Two-sided Dirac bounds for a quark with scalar confinement

In the continuum in three dimensions (ħ = c = 1, unit mass), the radial Dirac equations are G′ + κG/r = (1 + S + E − V)F and F′ − κF/r = (1 + S − E + V)G, with V = −0.3/r and S = 2√r. The less singular solution is taken at r = 0. Bound the lowest level above −1 for κ = −1, κ = −2 and κ = 1. Errors are relative to E.

Bounds are rounded outwards (lower ones down, upper ones up). Errors come from the printed numbers.

Eliminating F shows that Q = ∫[(G′ + κG/r)²/(1 + S + E − V) + (1 + S − E + V)G²] dr vanishes on an eigenfunction. Its denominator is positive for E > −1, as V ≤ S. Completing the square with any guess y(r) for −F/G gives Q ≥ ∫(1 + y²)(L − E)G² dr, where L = V + ((1 + S)(1 − y²) + y′ − 2κy/r)/(1 + y²). So E ≥ inf L. Since Q falls as E rises, any G with Q < 0 at a trial energy puts a level below it (Talman's minimax). Averages are taken in G². From a simple start, and with coefficients from convex optimization, each step adds the term that does best and can be rounded and proved in interval arithmetic, with near ties going to the shorter formula. A few of the others, picked by rank, are compared with it, using unrounded and uncertified optima. The tables give L at a few radii, the lower bound's error, and the time to round and prove it. Errors are measured from the middle of a validated node count's interval.

Take κ = −1.
1. With y = 0.34, L = V + (0.8844(1 + S) + 0.68/r)/1.1156 ≥ 2.53, tightest at r ≈ 0.53.
2. Adding 1/(1 + r) removes 96% of the error. That gain would be 99.8% as large with e^(−r) and 50% with r/(0.01 + r²). With y = 0.6 − 0.44/(1 + r), y′ + 2y/r = 1.2/r − 0.44(2 + r)/(r(1 + r)²) and L ≥ 2.6968, tightest at r ≈ 0.70.
3. Adding r/(1 + r²) removes 91% of the error. That gain would be 93% as large with r e^(−r) and 26% with r/(0.2 + r). With y = 0.653 − 0.49374/(1 + r) − 0.0417r/(1 + r²), y′ + 2y/r = 1.306/r − 0.49374(2 + r)/(r(1 + r)²) − 0.0417(3 + r²)/(1 + r²)² and L ≥ 2.70287, tightest at r ≈ 0.17, 0.49 and 1.1.
A node count gives 2.703435 < E < 2.703436.
step | L(0.1) | L(0.36) | L(0.66) | L(1.1) | L(2) | error | time
1 | 4.39 | 2.60 | 2.55 | 2.74 | 3.19 | 6.4% | 20 ms
2 | 2.7027 | 2.7021 | 2.6969 | 2.7079 | 2.7897 | 0.25% | 70 ms
3 | 2.70675 | 2.70311 | 2.70305 | 2.70288 | 2.7195 | 0.021% | 0.3 s
G = r e^(−2.1r) has ⟨V + S⟩ ≈ 0.99163 and ⟨2.1²/(3.732 + S − V)⟩ ≈ 0.73955, whose sum is below 1.732, so E ≤ 2.732 (1.1%). G = r e^(−2.61√(r² + 0.25)) has ⟨V + S⟩ ≈ 1.034195 and ⟨(2.61r/√(0.25 + r²))²/(3.7094 + S − V)⟩ ≈ 0.675159, whose sum is below 1.7094, so E ≤ 2.7094 (0.22%). The Schrödinger equation gives about 3.455, rest mass included, which these bounds exclude even without the node count.

Take κ = −2.
1. With y = 0.3, L = V + (0.91(1 + S) + 1.2/r)/1.09 ≥ 3.3, tightest at r ≈ 0.97.
2. Adding r/(2 + r) removes 99% of the error. That gain would be 97% as large with r/√(4 + r²). With y = 0.104 + 0.5626r/(2 + r), y′ + 4y/r = 0.416/r + 1.1252(5 + 2r)/(2 + r)² and L ≥ 3.4196, tightest at r ≈ 0.76 and 1.6.
3. Adding r e^(−2r) removes 91% of the error. That gain would be 66% as large with r/(0.01 + r²). With y = 0.085 + 0.5976r/(2 + r) + 0.04966r e^(−2r), y′ + 4y/r = 0.34/r + 1.1952(5 + 2r)/(2 + r)² + 0.04966(5 − 2r)e^(−2r) and L ≥ 3.42092, tightest at r ≈ 0.48 and 1.2.
A node count gives 3.421046 < E < 3.421047.
step | L(0.4) | L(0.72) | L(1.1) | L(1.6) | L(2) | error | time
1 | 3.89 | 3.36 | 3.31 | 3.45 | 3.60 | 3.5% | 10 ms
2 | 3.4356 | 3.4197 | 3.4201 | 3.4197 | 3.4209 | 0.042% | 0.1 s
3 | 3.42109 | 3.42101 | 3.42093 | 3.42096 | 3.42128 | 0.0037% | 0.2 s
G = r² e^(−2.1r) has ⟨V + S⟩ ≈ 1.81339 and ⟨2.1²/(4.455 + S − V)⟩ ≈ 0.64078, whose sum is below 2.455, so E ≤ 3.455 (0.99%). G = r² e^(−3.15√(r² + 1.44)) has ⟨V + S⟩ ≈ 1.782264 and ⟨(3.15r/√(1.44 + r²))²/(4.4222 + S − V)⟩ ≈ 0.639932, whose sum is below 2.4222, so E ≤ 3.4222 (0.034%).

Take κ = 1.
1. With y = −0.3, L = V + (0.91(1 + S) + 0.6/r)/1.09 ≥ 2.51, tightest at r ≈ 0.45.
2. Adding 1/(0.1 + r) removes 97% of the error. That gain would be 94% as large with e^(−2r). With y = 0.48 − 0.696/(0.1 + r), y′ − 2y/r = −0.96/r + 13.92(1 + 15r)/(r(1 + 10r)²) and L ≥ 3.422, tightest at r ≈ 0.15 and 1.1.
3. Adding r/√(25 + r²) removes 94% of the error. That gain would be 98% as large with e^(−0.2r). With y = 0.409 − 0.66838/(0.1 + r) + 0.2409r/√(25 + r²), y′ − 2y/r = −0.818/r + 13.3676(1 + 15r)/(r(1 + 10r)²) − 0.2409(25 + 2r²)/(25 + r²)^(3/2) and L ≥ 3.4457, tightest at r ≈ 0.42, 1.2 and 3.2.
A node count gives 3.44716 < E < 3.44717.
step | L(0.2) | L(0.61) | L(1) | L(1.5) | L(2) | error | time
1 | 2.83 | 2.55 | 2.76 | 3.05 | 3.32 | 27% | 10 ms
2 | 3.428 | 3.461 | 3.424 | 3.447 | 3.522 | 0.73% | 0.1 s
3 | 3.4748 | 3.4470 | 3.4460 | 3.4463 | 3.4473 | 0.042% | 0.3 s
G = r² e^(−2.2r) has ⟨V + S⟩ ≈ 1.74945 and ⟨(3/r − 2.2)²/(4.472 + S − V)⟩ ≈ 0.72169, whose sum is below 2.472, so E ≤ 3.472 (0.72%). G = r² e^(−2.92√(r² + 1)) has ⟨V + S⟩ ≈ 1.775709 and ⟨(3/r − 2.92r/√(1 + r²))²/(4.4516 + S − V)⟩ ≈ 0.675848, whose sum is below 2.4516, so E ≤ 3.4516 (0.13%).

Without the node counts, the best bounds above put E(−2) − E(−1) between 0.7115 and 0.7194, and E(1) − E(−2) between 0.0235 and 0.0307, which fixes the sign of this spin–orbit splitting.